Choosing N-representability conditions beyond P, Q and G: one N=S bond and two lone pairs of the singlet [N]SN

The singlet H₂N₂S (SMILES [N]SN, with its heavy atoms numbered from the left). It lies in the xy plane. Bond lengths in Å: N1–S 1.44. We keep 8 electrons in 7 localized RHF/def2-SVP orbitals, and freeze the other 24. Filled in the mean field: 1 = σ(N1–S), 2 = sp(N1), 3 = πz(N1–S), 4 = p(N1). Empty: 5 = πz*(N1–S), 6 = σ*(N1–S), 7 = outer π(N1–S). Outer orbitals lie beyond the valence shells.

H = Σ h_pq E_pq + ½ Σ (pq|rs)(E_pq E_rs − δ_qr E_ps), where E_pq = a_p†a_q + b_p†b_q, and a and b annihilate up and down electrons. Our bounds are for this finite model, defined by these rounded integrals, with h_pq = h_qp, (pq|rs) = (qp|rs) = (rs|pq) and all others zero. Repulsion integrals under 15 were replaced by their mean field. All energies are in millihartree.
h11 = −4909, h22 = −4176, h33 = −3499, h44 = −4010, h55 = −3546, h66 = −3313, h77 = −2655, h12 = −212, h14 = −5, h16 = −558, h26 = −52, h27 = −312, h35 = −651, h46 = −30, h47 = 627, h67 = 45
(11|11) = 799, (11|22) = 481, (11|33) = 513, (11|44) = 576, (11|55) = 517, (11|66) = 628, (11|77) = 480, (22|22) = 743, (22|33) = 390, (22|44) = 569, (22|55) = 521, (22|66) = 460, (22|77) = 526, (33|33) = 453, (33|44) = 420, (33|55) = 440, (33|66) = 460, (33|77) = 376, (44|44) = 594, (44|55) = 489, (44|66) = 504, (44|77) = 511, (55|55) = 510, (55|66) = 482, (55|77) = 447, (66|66) = 561, (66|77) = 446, (77|77) = 508
(13|13) = 61, (14|14) = 69, (15|15) = 25, (16|16) = 134, (17|17) = 15, (23|23) = 27, (24|24) = 77, (25|25) = 73, (26|26) = 31, (27|27) = 46, (34|34) = 15, (35|35) = 123, (36|36) = 30, (45|45) = 19, (46|46) = 29, (47|47) = 93, (56|56) = 32, (67|67) = 26
(11|16) = 92, (11|26) = 46, (11|27) = 40, (11|35) = 72, (11|47) = −91, (11|67) = −19, (22|16) = 128, (22|26) = −57, (22|27) = 78, (22|35) = 167, (22|46) = 15, (22|47) = −133, (22|67) = −16, (33|26) = 29, (33|27) = 24, (33|47) = −44, (44|12) = 25, (44|16) = 115, (44|27) = 52, (44|35) = 117, (44|47) = −118, (55|12) = 17, (55|16) = 82, (55|27) = 50, (55|35) = 89, (55|47) = −97, (66|16) = 73, (66|26) = 29, (66|27) = 40, (66|35) = 48, (66|47) = −90, (66|67) = −20, (77|12) = 16, (77|14) = −22, (77|16) = 95, (77|24) = −47, (77|27) = 61, (77|35) = 99, (77|47) = −105
(12|16) = 22, (12|35) = 21, (13|15) = 18, (13|23) = 15, (13|25) = 33, (13|56) = 38, (14|24) = 40, (14|46) = 21, (14|67) = −34, (15|23) = 17, (15|25) = 24, (15|36) = 19, (15|56) = 17, (16|27) = 24, (16|35) = 96, (16|47) = −72, (17|46) = −17, (23|25) = 43, (24|27) = −27, (24|46) = 18, (24|67) = −21, (25|56) = 23, (26|35) = −17, (27|35) = 26, (27|47) = −43, (35|47) = −58

How cheaply can we bound the energy E of the lowest singlet to within 0.2? The variational 2-RDM (two-electron reduced density matrix) lower bound, or bootstrap, is a semidefinite program. Its unknowns are the one- and two-body moments (expectation values), and it minimizes ⟨H⟩ under conditions that the true state meets. The moments that it finds, the minimizer, need not be those of any state. They can be taken real, and averaged over spin rotations and the changes of orbitals' signs that leave H unchanged. We start with the sum rules ⟨N⟩ = 8, ⟨E_pq N⟩ = 8⟨E_pq⟩ and ⟨S²⟩ = 0, and with ⟨O†O⟩ ≥ 0 for every O that removes two electrons (the P condition), adds two (Q) or moves one (G). At each step we try further conditions, going on to larger ones, up to a limit, if none gains much. We shortlist them by their results, and from that list keep the cheapest that meets the target, or else the cheapest that gains at least half as much as the best.

For orbital 1, say, α1 = a1†a1, β1 = b1†b1, α1′ = 1 − α1, n1 = E11, m1 = 2 − n1, S1 is its spin, and z1, s1 and d1 project on zero, single and double occupation. A configuration lists the number of electrons in each orbital. The upper bound comes from a trial state, here the lowest singlet eigenvector, at −19368.990. Its main configurations, with their weights rounded down, are 2222000 95.1%, 2202200 1.9%, 1212110 0.75%, 2022200 0.41%, 2212100 0.29%, 2211101 0.27%. Numbers are computed in floating point unless they are called proved. Proved bounds are rounded outwards. Unproved energies and gains can be off by 1 in their last digit, as we round them so that they add up. Working uses the printed numbers, an expectation value given without working uses the unrounded moments, and a 0 may be a small number rounded.

Step 1. P, Q and G give −19374.782, which leaves a gap of 5.792. We show a few of the moments, rounded, in units of 10⁻⁴. We mostly pick ones that differ a lot from the trial state's, or that a test below depends on.
moment | meaning | trial state | minimizer
d6 | σ*(N1–S) doubly occupied | 35 | 55
m2n7 | holes in sp(N1) times electrons in outer π(N1–S) | 34 | 144
m4n7 | holes in p(N1) times electrons in outer π(N1–S) | 128 | 178
n6n7 | electrons in σ*(N1–S) times electrons in outer π(N1–S) | 25 | 118
S3·S6 | spin correlation of πz(N1–S) and σ*(N1–S) | 19 | 42
E51E63 | electrons from σ(N1–S) to πz*(N1–S) and from πz(N1–S) to σ*(N1–S) | 273 | −37
E71E64 | electrons from σ(N1–S) to outer π(N1–S) and from p(N1) to σ*(N1–S) | −149 | 114
Against the trial state, the minimizer changes the terms of H that move no electrons by +8.09. Among the others, it saves most on moving two electrons from σ(N1–S) and p(N1) to σ*(N1–S) and outer π(N1–S) (−2.75), then two electrons from σ(N1–S) and πz(N1–S) to πz*(N1–S) and σ*(N1–S) (−2.07), then a pair from σ(N1–S) to σ*(N1–S) (−1.48).
With K = n5 + n6 + n7 electrons excited, ⟨K(K − 1)⟩/⟨K⟩ would be 1 for double excitations alone. It is 1.03 in the trial state and 1.54 in the minimizer, whose excitations come in larger bunches.

Erdahl's T1 condition is ⟨O†O + OO†⟩ ≥ 0 for any sum O of products of three annihilators. The three-body terms cancel. T2 is like T1, but for products of a creator followed by two annihilators. The negative eigenvalues of the whole T1 matrix, over spin orbitals, add up to −1215 in those units, with most weight on products of the orbitals 356 (10%), 247 (9%), 136 (8%) and 257 (6%). Those of T2 add up to −6548, led by 3†27 (2%), 3†35 (2%), 7†36 (2%) and 6†27 (2%).

To find the numbered tests, we scan thousands of simple inequalities at the minimizer, and pick a few that it breaks, favouring short ones with a large estimated gain. For contrast, we sometimes add one that it meets.

(1) The spin of πz(N1–S) can couple to σ*(N1–S) only while that holds one electron, and S3·S6 is −¾ in a singlet and ¼ in a triplet. So S3·S6 ≤ ¼ s6.
⟨¼ s6 − S3·S6⟩ = ¼(109) − 42 = −14.75, which is impossible. The trial state gives 10.6.

(2) An odd number of electrons in sp(N1), p(N1) and outer π(N1–S) leaves a net spin. With Y = m2 + m4 − n7 − 1 and T = S2 + S4 + S7, Y + 2Tz is odd, so its square is at least 1, and averaging over rotations gives 3Y² + 4T² ≥ 3.
⟨Y²⟩ = ⟨1 − m2 − m4 + 3 n7 + 2 z2 + 2 z4 + 2 d7 + 2 m2m4 − 2 m2n7 − 2 m4n7⟩ = 10000 − 159 − 138 + 3(139) + 2(57) + 2(41) + 2(44) + 2(34) − 2(144) − 2(178) = 9828
⟨T²⟩ = ⟨¾ s2 + ¾ s4 + ¾ s7 + 2 S2·S4 + 2 S2·S7 + 2 S4·S7⟩ = ¾(45) + ¾(56) + ¾(51) + 2(−3) + 2(−2) + 2(−36) = 32
⟨3Y² + 4T² − 3⟩ = 3(9828) + 4(32) − 30000 = −388, which is impossible. The trial state gives 25.8.

Braces limit O to some orbitals. Three sets in braces give the orbitals for each of O's three factors. Doublet or quartet limits O to that spin. We can ask that a few orbitals have a positive reduced density matrix, with only the electron numbers and spins that the other orbitals can complete. Its higher moments are new unknowns, shared with any other condition on those orbitals.
A condition's cost is its number of Lagrange multipliers: one for an equation or inequality, and r(r + 1)/2 for each spin block with r rows, which makes 3724 for P, Q and G. Its least eigenvalue is that of its matrix at the current minimizer, in the moments' units, with a row for each distinct product of operators. Its gain is the rise in the bound when we add it and solve again. A density matrix has a row for each allowed state. Higher moments are chosen to make the least eigenvalue as large as possible, even where kept conditions share them.
To search for good orbitals for a type of condition, we estimate the gains of many choices, solve with up to three of the most promising, and list the best. Other candidates may just take the orbitals of a numbered test. In all we solve with 14 conditions, and list 7.
condition | cost | least eigenvalue | gain
density matrix of {3,6} | 15 | −7.1 | 0.071
(2) for every choice of orbitals | 35 | – | 0.334
density matrix of {2,4,7} | 105 | −1.2 | 0.616
density matrix of {1,2,6} | 105 | −1.4 | 0.612
T1 on {1,2,4,7} | 220 | −23 | 0.624
doublet T1 on {2,4}{6,7}{1,2,4,6} | 253 | −25 | 0.819
quartet T2 on {1,2,5}†{1,3,5,6}{2,3,5,6} | 465 | −23 | 1.116
We keep the density matrix of {2,4,7}, and the gap falls to 5.176.

Step 2.
moment | meaning | trial state | minimizer
d6 | σ*(N1–S) doubly occupied | 35 | 54
m1n6 | holes in σ(N1–S) times electrons in σ*(N1–S) | 199 | 261
n5n6 | electrons in πz*(N1–S) times electrons in σ*(N1–S) | 111 | 221
n6n7 | electrons in σ*(N1–S) times electrons in outer π(N1–S) | 25 | 109
E71E64 | electrons from σ(N1–S) to outer π(N1–S) and from p(N1) to σ*(N1–S) | −149 | 112
⟨K(K − 1)⟩/⟨K⟩ is 1.48, against 1.03 in the trial state.

The negative eigenvalues of T1 add up to −942, led by 136 (9%), 257 (8%), 147 (7%) and 356 (6%). Those of T2 add up to −5316, led by 5†16 (3%), 5†36 (2%), 3†35 (2%) and 7†36 (2%).

(3) An odd number of electrons in σ(N1–S), πz*(N1–S) and σ*(N1–S) leaves a net spin. With Y = m1 + n5 − n6 − 1 and T = S1 + S5 + S6, Y + 2Tz is odd, so 3Y² + 4T² ≥ 3.
⟨Y²⟩ = ⟨1 − m1 − n5 + 3 n6 + 2 z1 + 2 d5 + 2 d6 + 2 m1n5 − 2 m1n6 − 2 n5n6⟩ = 10000 − 176 − 727 + 3(215) + 2(31) + 2(285) + 2(54) + 2(129) − 2(261) − 2(221) = 9776
⟨T²⟩ = ⟨¾ s1 + ¾ s5 + ¾ s6 + 2 S1·S5 + 2 S1·S6 + 2 S5·S6⟩ = ¾(114) + ¾(157) + ¾(107) + 2(24) + 2(−60) + 2(−52) = 107.5
⟨3Y² + 4T² − 3⟩ = 3(9776) + 4(107.5) − 30000 = −242, which is impossible. The trial state gives 377.

(4) W = 3 S1·S6 − 5 S3·S6 vanishes unless σ*(N1–S) has an unpaired electron. If only orbital 1 has one too, W ≥ −9/4, and if only 3 has, W ≥ −5/4. If both have, W is −½ in the quartet and −3 or 4 in the doublets. So W ≥ −3 s6.
⟨3 s6 + 3 S1·S6 − 5 S3·S6⟩ = 3(107) + 3(−60) − 5(41) = −64, which is impossible. The trial state gives 71.

T2′ extends T2 by letting each of its two squares add its own single annihilators, on any of the same orbitals, to O. Three-positivity is ⟨O†O⟩ ≥ 0 for every O with terms of degree one and three, with the three-body moments as new unknowns.
We solve with 33 conditions, and list 12. From a long list like this one we also drop some at random, but never the best of all.
condition | cost | least eigenvalue | gain
doublet T1 on {1}{6,7}{1,2,3,4} | 105 | −20 | 0.199
density matrix of {1,2,6} | 105 | −0.88 | 0.410
(3) for every choice of orbitals | 105 | – | 0.037
density matrix of {1,5,6} | 105 | −1.0 | 0.119
(4) for every choice of orbitals | 210 | – | 0.045
quartet T2 on {1,2,5}†{1,3,5,6}{2,3,5,6} | 465 | −19 | 0.840
density matrix of {1,2,5,6} | 902 | −0.47 | 0.950
three-positivity on {1,2,6} | 1094 | −8.0 | 0.356
T2 on {2,3,5,6}†{1,6}{2,5,6} | 1200 | −22 | 0.504
T1 on {1,2,3,4,5,6} | 2695 | −33 | 1.160
T1 on {5,6,7}{1,2,3,4}{1,2,3,4,5} | 2697 | −28 | 1.245
T2′ on {2,3,5,6}†{5,6}{1,2,3,6} | 2891 | −37 | 0.908
We keep quartet T2 on {1,2,5}†{1,3,5,6}{2,3,5,6}, and the gap falls to 4.336.

Step 3. The unit is now 10⁻⁵.
moment | meaning | trial state | minimizer
m2n7 | holes in sp(N1) times electrons in outer π(N1–S) | 339 | 889
m4n7 | holes in p(N1) times electrons in outer π(N1–S) | 1281 | 1597
n6n7 | electrons in σ*(N1–S) times electrons in outer π(N1–S) | 251 | 946
S4·S5 | spin correlation of p(N1) and πz*(N1–S) | 7 | −113
E71E64 | electrons from σ(N1–S) to outer π(N1–S) and from p(N1) to σ*(N1–S) | −1487 | 672
⟨K(K − 1)⟩/⟨K⟩ is 1.35, against 1.03 in the trial state.

The negative eigenvalues of T1 add up to −6585, led by 257 (9%), 256 (6%), 147 (5%) and 346 (5%). Those of T2 add up to −35877, led by 3†35 (2%), 5†37 (2%), 6†47 (2%) and 5†36 (2%).

(5) This tests the amplitude for moving two electrons from σ(N1–S) and σ*(N1–S) to p(N1) and outer π(N1–S) with the T1 operators u = a2a4a7 and v = a1a2a6, writing (u,v) for ⟨u†v + vu†⟩.
(u,u) = ⟨α2α4α7 + α2′α4′α7′⟩ = ⟨½ n7 + ¼ m2m4 − ¼ m2n7 − ¼ m4n7 + ⅓ S2·S4 + ⅓ S2·S7 + ⅓ S4·S7⟩ = ½(1332) + ¼(437) − ¼(889) − ¼(1597) + ⅓(−59) + ⅓(−60) + ⅓(−340) = 0.75
(v,v) = ⟨α1α2α6 + α1′α2′α6′⟩ = ⟨½ n6 + ¼ m1m2 − ¼ m1n6 − ¼ m2n6 + ⅓ S1·S2 + ⅓ S1·S6 + ⅓ S2·S6⟩ = ½(2107) + ¼(396) − ¼(2395) − ¼(797) + ⅓(23) + ⅓(−628) + ⅓(−126) ≈ 111
(u,v) = ⟨−a4†a7†a6a1⟩ = ⟨−⅙ E41E76 + ⅙ E71E46⟩ = −⅙(353) + ⅙(−27) ≈ −63
For O = 3u + v, (O,O) = 9(0.75) + 111 + 6(−63) ≈ −260, which is impossible. The trial state gives 86. Mixing in 260/346 ≈ 75% of the trial state would repair it, so alone it can close at most that much of the gap.

We solve with 11 conditions, and list 7.
condition | cost | least eigenvalue | gain
(5) alone | 1 | – | 0.071
density matrix of {2,4,6,7} | 902 | −3.7 | 0.720
doublet T1 on {3,5}{1,2,7}{1,2,4,6,7} | 903 | −158 | 0.368
T1 on {5,6,7}{1,2,3,4}{1,2,3,4,5} | 2697 | −148 | 0.739
T2 on {4,6,7}†{1,4,6,7}{1,2,4,6,7} | 3093 | −157 | 0.451
T2 on {1,2,4,6,7}†{1,4,7}{1,2,4,6,7} | 6600 | −196 | 1.193
all of T1 | 6958 | −205 | 1.759
We keep T2 on {1,2,4,6,7}†{1,4,7}{1,2,4,6,7}, and the gap falls to 3.143.

Step 4. The unit is now 10⁻⁴.
moment | meaning | trial state | minimizer
n5 | electrons in πz*(N1–S) | 658 | 717
n5n6 | electrons in πz*(N1–S) times electrons in σ*(N1–S) | 111 | 185
S5·S6 | spin correlation of πz*(N1–S) and σ*(N1–S) | −30 | −46
E53² | a pair from πz(N1–S) to πz*(N1–S) | −2767 | −2904
E71E64 | electrons from σ(N1–S) to outer π(N1–S) and from p(N1) to σ*(N1–S) | −149 | 14
Against the trial state, the minimizer changes the terms of H that move no electrons by +5.58. Among the others, it saves most on moving a pair from πz(N1–S) to πz*(N1–S) (−1.68), then two electrons from σ(N1–S) and p(N1) to σ*(N1–S) and outer π(N1–S) (−1.49), then a pair from σ(N1–S) to σ*(N1–S) (−1.04).
⟨K(K − 1)⟩/⟨K⟩ is 1.27, against 1.03 in the trial state.

The negative eigenvalues of T2 add up to −1918, led by 5†36 (4%), 3†35 (4%), 5†37 (4%) and 3†15 (3%).

(6) X = n6 − m1, the electrons in σ(N1–S) and σ*(N1–S) less 2, takes integer values, so X² ≥ X.
⟨X⟩ = ⟨n6 − m1⟩ = 215 − 164 = 51
⟨X²⟩ = ⟨m1 + n6 + 2 z1 + 2 d6 − 2 m1n6⟩ = 164 + 215 + 2(29) + 2(45) − 2(233) = 61
⟨½X(X − 1)⟩ = ½(61) − ½(51) = 5, so it holds. The trial state gives 13.5.

We solve with 6 conditions, and list 3.
condition | cost | least eigenvalue | gain
density matrix of {1,3,5,6} | 902 | −0.42 | 0.723
quartet T2 on {1,2,3,5,6}†{1,3,4,5,6,7}{2,3,4,5,6,7} | 5565 | −14 | 0.936
T2 on {1,2,3,5,6}†{3,5,6}{1,2,3,6} | 6085 | −19 | 0.688
We keep the density matrix of {1,3,5,6}, and the gap falls to 2.420.

Step 5.
moment | meaning | trial state | minimizer
n5 | electrons in πz*(N1–S) | 658 | 708
m4n5 | holes in p(N1) times electrons in πz*(N1–S) | 60 | 105
n5n7 | electrons in πz*(N1–S) times electrons in outer π(N1–S) | 43 | 88
E53² | a pair from πz(N1–S) to πz*(N1–S) | −2767 | −2854
E71E64 | electrons from σ(N1–S) to outer π(N1–S) and from p(N1) to σ*(N1–S) | −149 | 3
⟨K(K − 1)⟩/⟨K⟩ is 1.20, against 1.03 in the trial state.

The negative eigenvalues of T1 add up to −211, led by 347 (11%), 256 (9%), 257 (7%) and 156 (5%). Those of T2 add up to −1376, led by 5†37 (5%), 3†25 (3%), 3†35 (3%) and 5†47 (2%).

We solve with 9 conditions, and list 7.
condition | cost | least eigenvalue | gain
density matrices of {1,2,3,5} and {1,2,4,5} | 1804 | −0.15 | 0.305
quartet T2 on {2,3,5,6}†{1,3,5,6,7}{2,3,5,6,7} | 1830 | −7.5 | 0.192
three-positivity on {1,2,4,5} | 5732 | −3.9 | 0.127
doublet T1 | 6328 | −13 | 0.484
all of T1 | 6958 | −13 | 0.509
quartet T2 on {1,2,3,5,6,7}†{1,3,4,5,6,7}{2,3,4,5,6,7} | 8001 | −12 | 0.515
T2′ on {1,2,3,5,6} | 10455 | −10 | 0.364
We keep the density matrices of {1,2,3,5} and {1,2,4,5}, and the gap falls to 2.115.

Step 6.
moment | meaning | trial state | minimizer
m3 | holes in πz(N1–S) | 568 | 601
n5 | electrons in πz*(N1–S) | 658 | 700
S4·S5 | spin correlation of p(N1) and πz*(N1–S) | 1 | −8
E53² | a pair from πz(N1–S) to πz*(N1–S) | −2767 | −2852
E71E64 | electrons from σ(N1–S) to outer π(N1–S) and from p(N1) to σ*(N1–S) | −149 | −15

The negative eigenvalues of T1 add up to −165, led by 347 (10%), 156 (6%), 257 (6%) and 457 (5%). Those of T2 add up to −1040, led by 5†37 (5%), 3†35 (4%), 5†36 (2%) and 5†47 (2%).

condition | cost | least eigenvalue | gain
doublet T1 | 6328 | −11 | 0.312
quartet T2 on {1,2,4,5,6,7}†{1,3,4,5,6,7}{2,3,4,5,6,7} | 8001 | −7.8 | 0.272
quartet T2 on {1,2,3,5,6,7}†{1,3,4,5,6,7}{2,3,4,5,6,7} | 8001 | −10 | 0.303
T2 on {1,2,3,4,5,6,7}†{1,3,4,5,6}{1,2,3,4,5,6} | 35700 | −13 | 0.671
We keep T2 on {1,2,3,4,5,6,7}†{1,3,4,5,6}{1,2,3,4,5,6}, and the gap falls to 1.444.

We stop here, as the conditions have grown too costly.

These six additions cost 45576, and fall short of the target. Leaving out each addition in turn would lose 0.020, 0.000, 0.318, 0.100, 0.048 and 0.671. For comparison, P, Q and G would leave 2.734 with all of T1 at a cost of 6958, or 0.169 with all of T2′ at a cost of 74781.

For the conditions that we kept, the Lagrange multipliers write H as a constant plus terms with nonnegative expectation values (a sum-of-squares certificate, too long to print). Rounding them and the trial state, checking in exact arithmetic and rounding the result outwards proves −19370.434 ≤ E ≤ −19368.989.
Evaluating the certificate in the trial state shows where the remaining gap is, rounded so as to add up: 0.043 in P, 0.097 in Q, 0.395 in G, 0.044 in the density matrix of {2,4,7}, 0.217 in T2 on {1,2,4,6,7}†{1,4,7}{1,2,4,6,7}, 0.092 in the density matrix of {1,3,5,6}, 0.079 in the density matrices of {1,2,3,5} and {1,2,4,5} and 0.477 in T2 on {1,2,3,4,5,6,7}†{1,3,4,5,6}{1,2,3,4,5,6}. The other condition has under 0.001.